Proving Temple's hypothesis for ¹Σ⁺, ³Σ⁺, ³Π and ¹Π in BeHe⁴⁺ at R = 2 bohr

Two electrons move in the continuum around fixed nuclei: Be and He are a distance R apart, where R = 2. In atomic units Ĥ = h₁ + h₂ + 1/r₁₂, with h = −∇²/2 − 4/r_Be − 2/r_He. Energies omit the nuclear repulsion, 8/2 = 4. The point group is C∞v, of whose rotations about the z axis only multiples of 45° are used to sort the states. In each of the sectors ¹Σ⁺ (totally symmetric), ³Σ⁺, ³Π (transforming like x) and ¹Π, the levels are E₀ ≤ E₁ ≤ …, with each multiplet counted once. How much repulsion must a bound on E₁ keep for Temple's inequality to bound E₀?

Bounds are rounded outwards (lower ones and ρ down, upper ones up). Gaps and widths come from the printed numbers, and the gaps are rounded up.

For a normalized ψ of K symmetrized correlated Gaussians, λ = ⟨Ĥ⟩ is an upper bound and r = (Ĥ − λ)ψ is the residual. If λ < ρ ≤ E₁, then (Ĥ − E₀)(Ĥ − ρ) ≥ 0, which gives Temple's E₀ ≥ λ − ‖r‖²/(ρ − λ). Even with half its kinetic energy, h is certified to stay above −18.5. So with T the electrons' kinetic energy and any s > 0, Ĥ + c ≥ (T + s)/2 for c = 37 + s/2. Dividing the product by Ĥ + c discounts the residual's short wavelengths, and gives the weighted bound E₀ ≥ λ − μ(ρ + c)/(ρ − λ) for a certified μ ≥ 2⟨r|(T + s)⁻¹|r⟩. Both norms are rounded up far enough to cover the rounding of λ.

The states of h below −0.88 are counted by the eigenvalues above 1 of its Birman–Schwinger kernel. Expanding that in 1300 Sturmians, with a bound on the rest, shows that eigenvalue number 30 is at most 0.982, so there are only 29: 9×σ + 6×π + 3×δ + φ. Gaussian orbitals |i⟩ approximate those, and 8×σ + 4×π + δ more, marked °, allow for correlation. Bounds on their residuals prove h ≥ Σ eᵢ|i⟩⟨i| − 0.88(1 − P), where P projects on all 47. These are the main ones used below, with their radius about the centre of charge, their mean inverse distance from each kind of centre (which shows where they sit) and their e:

orbital | √⟨r²⟩ | ⟨1/r_Be⟩ | ⟨1/r_He⟩ | e
1σ | 0.787 | 4.00 | 0.50 | −9.011
2σ | 1.36 | 0.64 | 1.82 | −4.125
1π | 1.40 | 1.01 | 0.51 | −2.956
3σ | 1.38 | 0.98 | 1.06 | −2.829
4σ | 1.8 | 1.04 | 0.37 | −2.725
2π | 2.0 | 0.56 | 0.66 | −1.967
5σ | 2.6 | 0.44 | 0.60 | −1.798
3π | 3.0 | 0.49 | 0.33 | −1.494
7σ | 3.2 | 0.43 | 0.51 | −1.369
8σ | 2.6 | 0.49 | 0.53 | −1.295
4π | 3.0 | 0.41 | 0.44 | −1.203
5π | 3.9 | 0.33 | 0.36 | −1.099
11σ° | 2.7 | 0.74 | 0.76 | −0.739
7π° | 2.9 | 0.81 | 0.41 | −0.434
10π° | 1.1 | 2.77 | 0.50 | 3.923
17σ° | 0.99 | 6.37 | 0.50 | 5.476

Without repulsion a configuration has its bare energy, the sum of its e. A state with an electron outside P is only known to lie above −9.011 − 0.88 = −9.891, a ceiling on every bound from these orbitals. Bazley's projection restores part of the repulsion: by Cauchy–Schwarz, 1/r₁₂ is at least the operator that is (Q r₁₂ Q)⁻¹ on a set Q of configurations and 0 elsewhere, so that replacement lowers every level. A bound is set either by an eigenvalue of the matrix inside Q or by something left outside. Q starts from the lowest two configurations. Each later step adds the lowest one outside if that holds the bound down, and otherwise the one that gains most at that step. The first few give a certificate: with their bare energies D on a diagonal and a rounded matrix M ≥ Q r₁₂ Q, completing squares in D + M⁻¹ − x leaves as many negative ones as there are eigenvalues below x. That is done with the exact M⁻¹ and shown rounded, without terms under 0.0005, and rounding M and x can leave it a little below the table's row for the same configurations. The conclusions use each table's last row, and not these short certificates. Each table also shows how far below λ the two bounds on E₀ fall with that ρ, rounded up.

¹Σ⁺ has 17·18/2 (σ⊗σ) + 10·11/2 (π⊗π) + 4·5/2 (δ⊗δ) + 1·2/2 (φ⊗φ) = 219 configurations. With K = 128 (11 s), λ = −15.6633190, ‖r‖² = 1.23, s = 10, c = 42 and μ = 1.35×10⁻⁶.

added to Q | its bare energy | ρ set by | ρ | ρ − λ | Temple gap | weighted gap
nothing |  | 1σ 2σ | −13.136 | 2.5273190 | 0.487 | 0.0000155
(1σ)² | −9.011 − 9.011 = −18.022 | 1σ 2σ | −13.136 | 2.5273190 | 0.487 | 0.0000155
1σ 2σ | −9.011 − 4.125 = −13.136 | Q's matrix | −12.593 | 3.0703190 | 0.401 | 0.0000130
1σ 3σ | −9.011 − 2.829 = −11.840 | Q's matrix | −12.573 | 3.0903190 | 0.399 | 0.0000129
1σ 5σ | −9.011 − 1.798 = −10.809 | Q's matrix | −12.568 | 3.0953190 | 0.398 | 0.0000129
2σ 4σ | −4.125 − 2.725 = −6.850 | Q's matrix | −12.566 | 3.0973190 | 0.398 | 0.0000129
1σ 17σ° | −9.011 + 5.476 = −3.535 | Q's matrix | −12.564 | 3.0993190 | 0.397 | 0.0000129
all 219 |  | Q's matrix | −12.543 | 3.1203190 | 0.395 | 0.0000128

Dropping the repulsion already gives ρ > λ. For the first three, with x = −12.574:

rows of M | rows of M⁻¹, to four decimals | diagonal of D + M⁻¹ − x
0.548  −0.065  −0.092 | 1.8596  0.0967  0.1391 | −3.5884
−0.065  1.854  −0.420 | 0.0967  0.5804  0.1660 | 0.0184
−0.092  −0.420  1.522 | 0.1391  0.1660  0.7112 | 1.4452

The quadratic form is about −3.588(v₁ − 0.027v₂ − 0.039v₃)² + 1.451(v₃ + 0.117v₂)² + 0.0011v₂². Outside Q nothing is below 1σ 4σ at −11.736, so E₁ ≥ −12.574, against the table's −12.573.

³Σ⁺ has 17·16/2 (σ⊗σ) + 10·9/2 (π⊗π) + 4·3/2 (δ⊗δ) = 187 configurations. With K = 256 (34 s), λ = −12.5514564, ‖r‖² = 0.877, s = 10, c = 42 and μ = 2.94×10⁻⁶.

added to Q | its bare energy | ρ set by | ρ | ρ − λ | Temple gap | weighted gap
nothing |  | 1σ 3σ | −11.840 | 0.7114564 | 1.24 | 0.0001247
1σ 2σ | −9.011 − 4.125 = −13.136 | 1σ 3σ | −11.840 | 0.7114564 | 1.24 | 0.0001247
1σ 3σ | −9.011 − 2.829 = −11.840 | 1σ 4σ | −11.736 | 0.8154564 | 1.08 | 0.0001092
1σ 4σ | −9.011 − 2.725 = −11.736 | Q's matrix | −11.169 | 1.3824564 | 0.635 | 0.0000656
1σ 11σ° | −9.011 − 0.739 = −9.750 | Q's matrix | −11.158 | 1.3934564 | 0.630 | 0.0000651
1σ 7σ | −9.011 − 1.369 = −10.380 | Q's matrix | −11.142 | 1.4094564 | 0.623 | 0.0000644
1σ 8σ | −9.011 − 1.295 = −10.306 | Q's matrix | −11.133 | 1.4184564 | 0.619 | 0.0000640
all 187 |  | Q's matrix | −11.093 | 1.4584564 | 0.602 | 0.0000624

Dropping the repulsion already gives ρ > λ. For the first three, with x = −11.17:

rows of M | rows of M⁻¹, to four decimals | diagonal of D + M⁻¹ − x
1.869  −0.393  −0.056 | 0.5661  0.1432  0.0310 | −1.3999
−0.393  1.572  −0.087 | 0.1432  0.6745  0.0468 | 0.0045
−0.056  −0.087  1.424 | 0.0310  0.0468  0.7063 | 0.1403

The quadratic form is about −1.400(v₁ − 0.102v₂ − 0.022v₃)² + 0.141(v₃ + 0.355v₂)² + 0.0015v₂². Outside Q nothing is below 1σ 5σ at −10.809, so E₁ ≥ −11.17, against the table's −11.169.

³Π has 17·10 (σ⊗π) + 10·4 (π⊗δ) + 4·1 (δ⊗φ) = 214 configurations. With K = 256 (46 s), λ = −11.121651, ‖r‖² = 1.57, s = 10, c = 42 and μ = 1.47×10⁻⁵. This ψ also reaches ³Φ, which Bazley's bound puts above −9.891.

added to Q | its bare energy | ρ set by | ρ | ρ − λ | Temple gap | weighted gap
nothing |  | 1σ 2π | −10.978 | 0.143651 | 11.0 | 0.003175
1σ 1π | −9.011 − 2.956 = −11.967 | 1σ 2π | −10.978 | 0.143651 | 11.0 | 0.003175
1σ 2π | −9.011 − 1.967 = −10.978 | 1σ 3π | −10.505 | 0.616651 | 2.55 | 0.000751
1σ 3π | −9.011 − 1.494 = −10.505 | Q's matrix | −10.503 | 0.618651 | 2.54 | 0.000749
1σ 5π | −9.011 − 1.099 = −10.110 | Q's matrix | −10.493 | 0.628651 | 2.50 | 0.000737
1σ 7π° | −9.011 − 0.434 = −9.445 | Q's matrix | −10.482 | 0.639651 | 2.46 | 0.000725
1σ 4π | −9.011 − 1.203 = −10.214 | Q's matrix | −10.476 | 0.645651 | 2.44 | 0.000718
all 214 |  | Q's matrix | −10.458 | 0.663651 | 2.37 | 0.000699

Dropping the repulsion already gives ρ > λ. For the first three, with x = −10.503:

rows of M | rows of M⁻¹, to four decimals | diagonal of D + M⁻¹ − x
1.328  −0.276  −0.328 | 0.7948  0.0923  0.0916 | −0.6692
−0.276  2.220  0.158 | 0.0923  0.4631  −0.0160 | −0.0119
−0.328  0.158  2.687 | 0.0916  −0.0160  0.3843 | 0.3823

The quadratic form is about −0.669(v₁ − 0.138v₂ − 0.137v₃)² + 0.395(v₃ − 0.008v₂)² + 0.0008v₂². Outside Q nothing is below 1σ 4π at −10.214, so E₁ ≥ −10.503.

¹Π has 17·10 (σ⊗π) + 10·4 (π⊗δ) + 4·1 (δ⊗φ) = 214 configurations. With K = 256 (45 s), λ = −11.055077, ‖r‖² = 1.69, s = 10, c = 42 and μ = 1.31×10⁻⁵. This ψ also reaches ¹Φ, which Bazley's bound puts above −9.891.

added to Q | its bare energy | ρ set by | ρ | ρ − λ | Temple gap | weighted gap
nothing |  | 1σ 2π | −10.978 | 0.077077 | 22.0 | 0.005273
1σ 1π | −9.011 − 2.956 = −11.967 | 1σ 2π | −10.978 | 0.077077 | 22.0 | 0.005273
1σ 2π | −9.011 − 1.967 = −10.978 | 1σ 3π | −10.505 | 0.550077 | 3.08 | 0.000751
1σ 3π | −9.011 − 1.494 = −10.505 | Q's matrix | −10.491 | 0.564077 | 3.00 | 0.000732
1σ 5π | −9.011 − 1.099 = −10.110 | Q's matrix | −10.480 | 0.575077 | 2.94 | 0.000719
1σ 7π° | −9.011 − 0.434 = −9.445 | Q's matrix | −10.466 | 0.589077 | 2.87 | 0.000702
1σ 10π° | −9.011 + 3.923 = −5.088 | Q's matrix | −10.457 | 0.598077 | 2.83 | 0.000691
all 214 |  | Q's matrix | −10.438 | 0.617077 | 2.74 | 0.000671

Dropping the repulsion already gives ρ > λ. For the first three, with x = −10.492:

rows of M | rows of M⁻¹, to four decimals | diagonal of D + M⁻¹ − x
1.260  −0.302  −0.354 | 0.8497  0.1090  0.1063 | −0.6253
−0.302  2.209  0.148 | 0.1090  0.4684  −0.0115 | −0.0176
−0.354  0.148  2.677 | 0.1063  −0.0115  0.3882 | 0.3752

The quadratic form is about −0.625(v₁ − 0.174v₂ − 0.170v₃)² + 0.393(v₃ + 0.018v₂)² + 0.0013v₂². Outside Q nothing is below 1σ 4π at −10.214, so E₁ ≥ −10.492, against the table's −10.491.

Below, E₀ is enclosed by λ and the smallest gap. Separate Ritz calculations bound E₁ from above. The width of E₀'s enclosure is given relative to the ionization energy (the ion's ground energy, from a separate trial function, less this level's upper bound: −9.002 + 15.663 = 6.661 for ¹Σ⁺, −9.002 + 12.551 = 3.549 for ³Σ⁺, −9.002 + 11.121 = 2.119 for ³Π, −9.002 + 11.055 = 2.053 for ¹Π).

sector | leading configurations of E₀ → E₁ (uncertified) | E₀ | width | E₁ | E₁ − E₀
¹Σ⁺ | (1σ)² (98%) → 1σ 2σ (97%) | [−15.6633318, −15.6633190] | 0.00019% | [−12.543, −12.529] | [3.120, 3.135]
³Σ⁺ | 1σ 2σ (98%) → 1σ 3σ (79%) | [−12.5515188, −12.5514564] | 0.0018% | [−11.093, −11.077] | [1.458, 1.475]
³Π | 1σ 1π (94%) → 1σ 2π (92%) | [−11.122350, −11.121651] | 0.033% | [−10.458, −10.439] | [0.663, 0.684]
¹Π | 1σ 1π (89%) → 1σ 2π (87%) | [−11.055748, −11.055077] | 0.033% | [−10.438, −10.414] | [0.617, 0.642]

The second Ritz value of ψ's Gaussians, −12.497 in ¹Σ⁺ and −11.067 in ³Σ⁺, is above E₁ and would be a false ρ. The lowest triplet is ³Σ⁺, as the same methods give ³Π ≥ −11.122350, ³Δ ≥ −10.184 and at least −9.891 in every other sector.